Onsager's lower bound for Th¹²⁺

The thorium ion Th¹²⁺ has 78 electrons and a fixed nucleus, with H = Σᵢ(−½∇ᵢ² − 90/rᵢ) + W (continuum, nonrelativistic, atomic units), where W sums 1/rᵢⱼ over 3003 pairs. Bound its lowest energy E by replacing W with a one-electron potential.

Bounds are rounded outwards (lower ones down, upper ones up). Gaps and percentages come from the printed numbers.

The Hartree–Fock determinant [Xe] 4f¹⁴ 5d¹⁰ ¹S gives E ≤ −24326. Its repulsion, 8578, is a spherical Hartree energy of 8989 less X = 411 for exchange and self-interaction. Dropping W leaves hydrogenic shells with 2, 8, 18, 32 and 18 electrons, so E ≥ −90²(2/2 + 8/8 + 18/18 + 32/32 + 18/50) = −35316.

Smear each electron into a unit cloud ∝ exp(−|x − xᵢ|²/s²). By Newton's theorem two clouds repel by at most 1/rᵢⱼ, and the 78 clouds minus any screening charge σ have positive Coulomb energy, a square that we drop. If σ is a sum of Gaussians with charges q and radii a,

W ≥ Σᵢu(rᵢ) − D,  u(r) = Σq erf(r/√(a² + s²))/r − 1/(√(2π)s),  D = ΣΣqq′/√(π(a² + a′²)).

The electrons are now independent, so E is at least the sum of the 78 lowest levels of −½∇² − 90/r + u, less D. One Gaussian, with q = 61.5, a = 0.2 and s = 0.056, makes u = 61.5 erf(r/√0.043136)/r − 1/(0.056√(2π)) and D = 61.5²/(0.2√(2π)) ≤ 7544.50. Sturm counts bound the levels from below, per electron: 1s² −3723.96, 2s² −698.30, 2p⁶ −694.74, 3s² −179.67, 3p⁶ −173.56, 3d¹⁰ −160.35, 4s² −63.07, 4p⁶ −58.90, 4d¹⁰ −50.01, 5s² −36.37, 4f¹⁴ −35.65, 5p⁶ −34.62, 5d¹⁰ −31.09, so E ≥ −18087.26 − 7544.50 ≥ −25632.

Mean radii run from 0.017 to 0.90, so let each electron take, at each r, the allowed s that makes u largest. Each row refits the parameters (the first four rows start from the later ones), and its gap is measured from −24326.

Gaussians in σ | total charge | allowed widths | E ≥ | gap | gap/X | seconds
1 | 61.5 | 0.056 | −25632 | 1306 | 3.18 | 0.7
5 | 77.97 | 0.044 | −25148 | 822 | 2.00 | 0.7
4 | 78 | 0.026, 0.089 | −24868 | 542 | 1.32 | 0.9
5 | 78.05 | 0.02, 0.047, 0.12 | −24798 | 472 | 1.15 | 1
1 | 61 | all | −25395 | 1069 | 2.60 | 0.5
2 | 71.9 | all | −24797 | 471 | 1.15 | 0.7
3 | 76.1 | all | −24737 | 411 | 1.00 | 2
4 | 77.6 | all | −24724 | 398 | 0.968 | 2
5 | 78 | all | −24723 | 397 | 0.966 | 2

Of the first row's gap, more Gaussians alone remove 37%, free widths alone 18%, and both 70%.

With the single width 0.044, (q, a) = (0.67, 0.042), (4.5, 0.055), (14.7, 0.1), (33.2, 0.27), (24.9, 0.68) gives D ≤ 8516.39 and, per electron, the lower bounds 1s² −3648.42, 2s² −649.94, 2p⁶ −639.36, 3s² −169.59, 3p⁶ −161.05, 3d¹⁰ −141.65, 4s² −51.59, 4p⁶ −47.33, 4d¹⁰ −38.54, 4f¹⁴ −25.92, 5s² −22.06, 5p⁶ −20.42, 5d¹⁰ −17.41, so E ≥ −16631.04 − 8516.39 ≥ −25148.

The last row's (q, a) = (1.4, 0.015), (5.6, 0.043), (14.9, 0.11), (32.5, 0.28), (23.6, 0.69) gives D ≤ 8902.93 (the unrounded sum of self-energies near 52.1, 291, 805, 1505, 322 and cross terms near 194, 212, 183, 54.0, 797, 725, 216, 1816, 568, 1162). At a few radii, with one term for each Gaussian and the smeared electron's self-energy last, adding the terms as rounded:

r | best s | u(r) | screened charge 90 − ru
0.01 | 0.012 | 75 + 139 + 152 + 131 + 39 − 33 = 503 | 85.0
0.03 | 0.017 | 44 + 120 + 147 + 130 + 39 − 23 = 457 | 76.3
0.1 | 0.036 | 14.0 + 55.3 + 116.0 + 124.7 + 38.3 − 11.1 = 337.2 | 56.3
0.3 | 0.086 | 4.7 + 18.7 + 49.5 + 92.4 + 36.0 − 4.6 = 196.7 | 31.0
1 | 0.32 | 1.40 + 5.60 + 14.90 + 32.47 + 22.11 − 1.25 = 75.23 | 14.8

Its lowest levels, beside those of the bare nucleus:

subshell | electrons | −90²/2n² | level ≥ | running sum
1s | 2 | −4050 | −3563.35 | −7126.70
2s | 2 | −1013 | −625.48 | −8377.66
2p | 6 | −1013 | −606.75 | −12018.16
3s | 2 | −450 | −162.97 | −12344.10
3p | 6 | −450 | −153.47 | −13264.92
3d | 10 | −450 | −135.24 | −14617.32
4s | 2 | −253 | −46.37 | −14710.06
4p | 6 | −253 | −41.93 | −14961.64
4d | 10 | −253 | −33.51 | −15296.74
4f | 14 | −253 | −21.78 | −15601.66
5s | 2 | −162 | −15.39 | −15632.44
5p | 6 | −162 | −13.63 | −15714.22
5d | 10 | −162 | −10.50 | −15819.22

So E ≥ −15819.22 − 8902.93 ≥ −24723, and the gap of 397 is 1.6% of the upper bound's size and 4.6% of the repulsion. Deleting each Gaussian in turn, without refitting, costs 53, 380, 1166, 1948 and 355.

Evaluating each step in the determinant splits the gap (uncertified):

source | first row | last row
smearing | 545 | 172
square: clouds about their mean | 302 | 220
square: that mean minus σ | 374 | 1
the rest: orbital relaxation, mesh and rounding | 85 | 4

The hole energy, u minus the potential of σ, stands in for exchange. Per electron:

orbital | ⟨r⟩ | s there | exchange | hole energy | ratio
1s | 0.017 | 0.013 | −31.7 | −48.1 | 1.5
2s | 0.070 | 0.029 | −13.2 | −23.0 | 1.7
2p | 0.059 | 0.025 | −13.2 | −25.5 | 1.9
3s | 0.18 | 0.056 | −6.79 | −12.3 | 1.8
3p | 0.17 | 0.054 | −6.66 | −13.0 | 2.0
3d | 0.14 | 0.046 | −6.52 | −13.7 | 2.1
4s | 0.38 | 0.11 | −3.67 | −6.65 | 1.8
4p | 0.38 | 0.11 | −3.52 | −6.72 | 1.9
4d | 0.37 | 0.10 | −3.25 | −6.70 | 2.1
4f | 0.36 | 0.10 | −2.81 | −6.54 | 2.3
5s | 0.78 | 0.24 | −1.58 | −3.06 | 1.9
5p | 0.81 | 0.25 | −1.44 | −2.95 | 2.0
5d | 0.90 | 0.28 | −1.12 | −2.65 | 2.4

Summed over the determinant's electrons, hole energies overshoot exchange by 33, 93, 121, 112 and 27 in shells n = 1, 2, 3, 4 and 5. The gap is 40 times the 5d orbital's binding energy, 9.89, far too coarse for ionization energies.